Weighted cluster bounds for the Hubbard model on a chain with four-rings and four sites per cell at n = 1

Spin-½ electrons move on an infinite one-dimensional lattice with sites A, B, C and D in each cell. Each cell's bonds, with the far end's cell offset in brackets, are of five types:
  α: A–C
  β: A–D
  γ: B–C
  δ: A–A(1)
  ζ: D–D(1)
Coordination numbers are 4 for A, 1 for B, 2 for C, and 3 for D.

  H = −Σ_bonds t T_ij + Σ_sites (U/2) q_i²,

with T_ij = Σ_σ (c†_iσ c_jσ + h.c.) and q_i = n_i − 1. Here t = 1 and U = 2. There is n = 1 electron per site, and e is the ground-state energy per site. How well do clusters of 2 to 8 sites, and stars, bound e from below?

Bounds are rounded outwards (lower ones down, upper ones up), and levels are rounded down unless marked “about”. Unless stated otherwise, gaps and percentages come from the printed numbers.

Single bonds. Sharing each site's terms equally among its bonds writes H as a sum of two-site operators h.
  α, 1 per cell (1 = A, 2 = C): h = −T_12 + 0.25 q_1² + 0.5 q_2². With N = 0 to 4 electrons the lowest levels are 0.75, 0.375 − 0.125√65 ≥ −0.6328, 0.375 − 0.125√265 ≥ −1.6599, 0.375 − 0.125√65 ≥ −0.6328 and 0.75.
  β, 1 per cell (1 = A, 2 = D): h = −T_12 + 0.25 q_1² + (1/3) q_2². The levels are 7/12, 7/24 − (1/24)√577 ≥ −0.7093, 7/24 − (1/24)√2353 ≥ −1.7295, 7/24 − (1/24)√577 ≥ −0.7093 and 7/12.
  γ, 1 per cell (1 = B, 2 = C): h = −T_12 + q_1² + 0.5 q_2². The levels are 1.5, 0.75 − 0.25√17 ≥ −0.2808, 0.75 − 0.25√73 ≥ −1.3861, 0.75 − 0.25√17 ≥ −0.2808 and 1.5.
  δ, 1 per cell (1 = A, 2 = A): h = −T_12 + 0.25(q_1² + q_2²). The levels are 0.5, −0.75, 0.25 − 0.25√65 ≥ −1.7656, −0.75 and 0.5.
  ζ, 1 per cell (1 = D, 2 = D): h = −T_12 + (1/3)(q_1² + q_2²). The levels are 2/3, −2/3, 1/3 − (1/3)√37 ≥ −1.6943, −2/3 and 2/3.
The minima add, so e ≥ [−1.6599 − 1.7295 − 1.3861 − 1.7656 − 1.6943]/4 ≥ −2.0589.

Stars. Give each site its own terms and half of each of its bonds. Its neighbours then enter through a single orbital 2, with hopping ½√(Σt²).
  A: Σt² = 4 × 1², so h = −T_12 + q_1², with lowest level 0.5 − 0.5√17 ≥ −1.5616 at N = 2.
  B: Σt² = 1², so h = −0.5 T_12 + q_1², with lowest level 0.5 − 0.5√5 ≥ −0.6181 at N = 2.
  C: Σt² = 2 × 1², so h = −√0.5 T_12 + q_1², with lowest level −1 at N = 2.
  D: Σt² = 3 × 1², so h = −√0.75 T_12 + q_1², with lowest level 0.5 − 0.5√13 ≥ −1.3028 at N = 2.
So e ≥ [−1.5616 − 0.6181 − 1.0000 − 1.3028]/4 ≥ −1.1207.

Upper bounds come from trial states. Uncorrelated sites, filled at random so as to minimize just the on-site terms, have energy 0. A Hartree–Fock state in a doubled cell (local spins up to 0.25, hardly any net spin) gives e ≤ −0.8478. Matrix-product states of bond dimension 16, 40 and 100 give e ≤ −0.8152, −0.8805 and −0.9016. A gap is the distance from a lower bound to −0.9016, relative to the energy 0.9016 gained over the uncorrelated sites.

Anderson's clusters. Averaging a ground state over the lattice's symmetries keeps its energy and gives equivalent terms equal means. So if a cluster operator h has the same total coefficient, for each type of term, as one cell of H, then 4e = ⟨h⟩, which is at least the lowest level λ of h over all sectors of particle number and Sᶻ. Particle–hole symmetry makes a chemical potential unnecessary. A cluster's means refer to the lowest state of h, or to a mixture if there are several. Several clusters (I, II, …) may share h, and then their λ add. In equal sharing, each of them counts once for every symmetric copy that it has per cell. The table gives the lower bound on e when each total is shared equally, and when the shares are optimized. Sites are named by position, so B1 is site B of cell 1.
row | sites | shape | bonds | largest sector | equal weights | optimized | gap | seconds
(a) | A0 B0 C0; A0 D0 A1; A0 D0 D1 | path; path; path | 1α 1γ; 1β 1δ; 1β 1ζ | 9 | −1.4654 | −1.4169 | 57% | 0.1
(b) | A0 B0 C0; A0 D0 D1; A0 C0 A1 | path; path; path | 1α 1γ; 1β 1ζ; 1α 1δ | 9 | −1.4706 | −1.3999 | 55% | 0.1
(c) | A0 D0 A1 D1; A0 B0 C0 D0 | 4-ring; path | 2β 1δ 1ζ; 1α 1β 1γ | 36 | −1.4141 | −1.3077 | 45% | 0.1
(d) | A0 C0 D0 A1 D1; A0 B0 C0 D0 A1 | 4-ring, one dangling site; tree | 1α 2β 1δ 1ζ; 1α 1β 1γ 1δ | 100 | −1.3167 | −1.2082 | 34% | 0.3
(e) | A0 B0 C0 D0 A1; A0 D0 A1 D1 D2 | tree; 4-ring, one dangling site | 1α 1β 1γ 1δ; 2β 1δ 2ζ | 100 | −1.1849 | −1.1379 | 26% | 0.3
(f) | A0 B0 C0 D0 A1 D1 | 4-ring, two dangling sites | 1α 2β 1γ 1δ 1ζ | 400 | −1.2041 | −1.2012 | 33% | 0.2
(g) | A0 B0 C0 D0 A1 C1 D1 | 4-ring, three dangling sites | 2α 2β 1γ 1δ 1ζ | 1225 | −1.2110 | −1.1757 | 30% | 1
(h) | A0 D0 A1 B1 C1 D1 A2 | 4-ring, three dangling sites | 1α 2β 1γ 2δ 1ζ | 1225 | −1.1325 | −1.1020 | 22% | 1
(i) | A0 D0 A1 B1 C1 D1 A2 D2 | two 4-rings, two dangling sites | 1α 3β 1γ 2δ 2ζ | 4900 | −1.0887 | −1.0353 | 15% | 8
With equal weights (f) and (g) each lose to some smaller cluster.

Number the sites as listed, from 1. Row (a) has bonds α 13, γ 23 in I, β 12, δ 13 in II and β 12, ζ 23 in III. Its optimized weights round to
  h on I = −T_13 − T_23 − 0.2 q_1² + q_2² + q_3².
  h on II = −0.5 T_12 − T_13 + 0.88 q_1² + 0.34 q_3² − 0.02 q_2².
  h on III = −0.5 T_12 − T_23 − 0.02 q_1² + 0.75 q_2² + 0.27 q_3².
With 0, 1, 2, … electrons the lowest levels are about 1.80, −0.43, −2.02, −2.172, −2.02, −0.43, 1.80 on I; 1.20, −0.54, −1.710, −1.709, −1.710, −0.54, 1.20 on II; 1.00, −0.63, −1.789, −1.786, −1.789, −0.63, 1.00 on III. The proved minima give e ≥ [−2.1717 − 1.7097 − 1.7890]/4 = −1.4176. A separate certificate, not shown, has less rounded coefficients, and its own minima over all particle numbers give −1.4169.

Row (d) has bonds α 12, β 13 45, δ 14, ζ 35 in I and α 13, β 14, γ 23, δ 15 in II. Its optimized weights round to
  h on I = −0.26 T_12 − 0.51 T_13 − 0.48 T_45 − 0.72 T_14 − T_35 + 0.51 q_1² + 0.15 q_4² − 0.01 q_2² + 0.45 q_3² + 0.55 q_5².
  h on II = −0.74 T_13 − 0.01 T_14 − T_23 − 0.28 T_15 + 0.51 q_1² − 0.17 q_5² + q_2² + 1.01 q_3².
The levels are about 1.65, −0.18, −1.80, −2.40, −2.842, −2.843, −2.842, −2.40, −1.80, −0.18, 1.65 on I; 2.35, 0.16, −1.42, −1.87, −1.990, −1.990, −1.990, −1.87, −1.42, 0.16, 2.35 on II. The proved minima give e ≥ [−2.8433 − 1.9897]/4 ≥ −1.2083. A separate certificate with less rounded coefficients gives −1.2082.

Row (e) has bonds α 13, β 14, γ 23, δ 15 in I and β 12 34, δ 13, ζ 24 45 in II. Its optimized weights round to
  h on I = −T_13 − 0.17 T_14 − T_23 − 0.55 T_15 + 0.67 q_1² − 0.01 q_5² + q_2² + q_3².
  h on II = −0.33 T_12 − 0.5 T_34 − 0.45 T_13 − 0.63 T_24 − 0.37 T_45 + 0.26 q_1² + 0.08 q_3² − 0.01 q_2² + 0.94 q_4² + 0.07 q_5².
The levels are about 2.66, 0.29, −1.56, −2.24, −2.618, −2.618, −2.618, −2.24, −1.56, 0.29, 2.66 on I; 1.34, −0.20, −1.31, −1.68, −1.925, −1.933, −1.925, −1.68, −1.31, −0.20, 1.34 on II. The proved minima give e ≥ [−2.6184 − 1.9332]/4 = −1.1379.

Row (h) has bonds α 35, β 12 36, γ 45, δ 13 37, ζ 26. In its certificate, h is the sum over rows of the coefficient times the average of the operators.
operators | equal share | mean at equal shares (uncertified) | optimized coefficient, rounded
T_ij on β bonds, total −1:
  T_12 | 1/2 | 0.58 | −0.42
  T_36 | 1/2 | 0.34 | −0.58
T_ij on δ bonds, total −1:
  T_13 | 1/2 | 0.74 | −0.59
  T_37 | 1/2 | 1.42 | −0.41
q_i² on A, total 1:
  q_1² | 1/3 | 0.19 | −0.02
  q_3² | 1/3 | 0.42 | 1.01
  q_7² | 1/3 | 0.31 | 0.01
q_i² on D, total 1:
  q_2² | 1/2 | 0.40 | 0.55
  q_6² | 1/2 | 0.38 | 0.45
The terms that leave no choice add −T_35 − T_45 − T_26 + q_4² + q_5².
The levels are about 4.00, 1.44, −0.72, −2.26, −3.53, −4.09, −4.408, −4.408, −4.408, −4.09, −3.53, −2.26, −0.72, 1.44, 4.00. The proved minimum gives e ≥ −4.4081/4 ≥ −1.1021. A separate certificate with less rounded coefficients gives −1.1020. Equal weights let ⟨T_37⟩ exceed ⟨T_13⟩ by 0.68, and the optimum brings both to about 1.16.

Reweighting (h) gains 0.0305, or 13% of its gap at equal weights. By the unrounded bounds of separate runs, reweighting only q_i² gives 68% of that gain and only T_ij gives 35%.

The gap 0.2004 of (h) splits among the terms of H by the difference of their uncertified means:
term | coefficient per site | mean in the bound | in the best trial state | part of the gap
T_ij on α bonds | −0.25 | 0.946 | 0.846 | 0.025
T_ij on β bonds | −0.25 | 0.292 | 0.673 | −0.095
T_ij on γ bonds | −0.25 | 1.574 | 1.598 | −0.006
T_ij on δ bonds | −0.25 | 1.162 | 0.840 | 0.081
T_ij on ζ bonds | −0.25 | 1.830 | 0.998 | 0.208
q_i² on D | 0.25 | 0.386 | 0.356 | −0.008
Three smaller terms, not listed, make up −0.005.

Result: −1.0353 ≤ e ≤ −0.9016, a gap of 15%. The lower bound comes from row (i), by a separate certificate that is not shown. The best mean-field energy found, −0.8478, is too high by 0.0538 to 0.1875.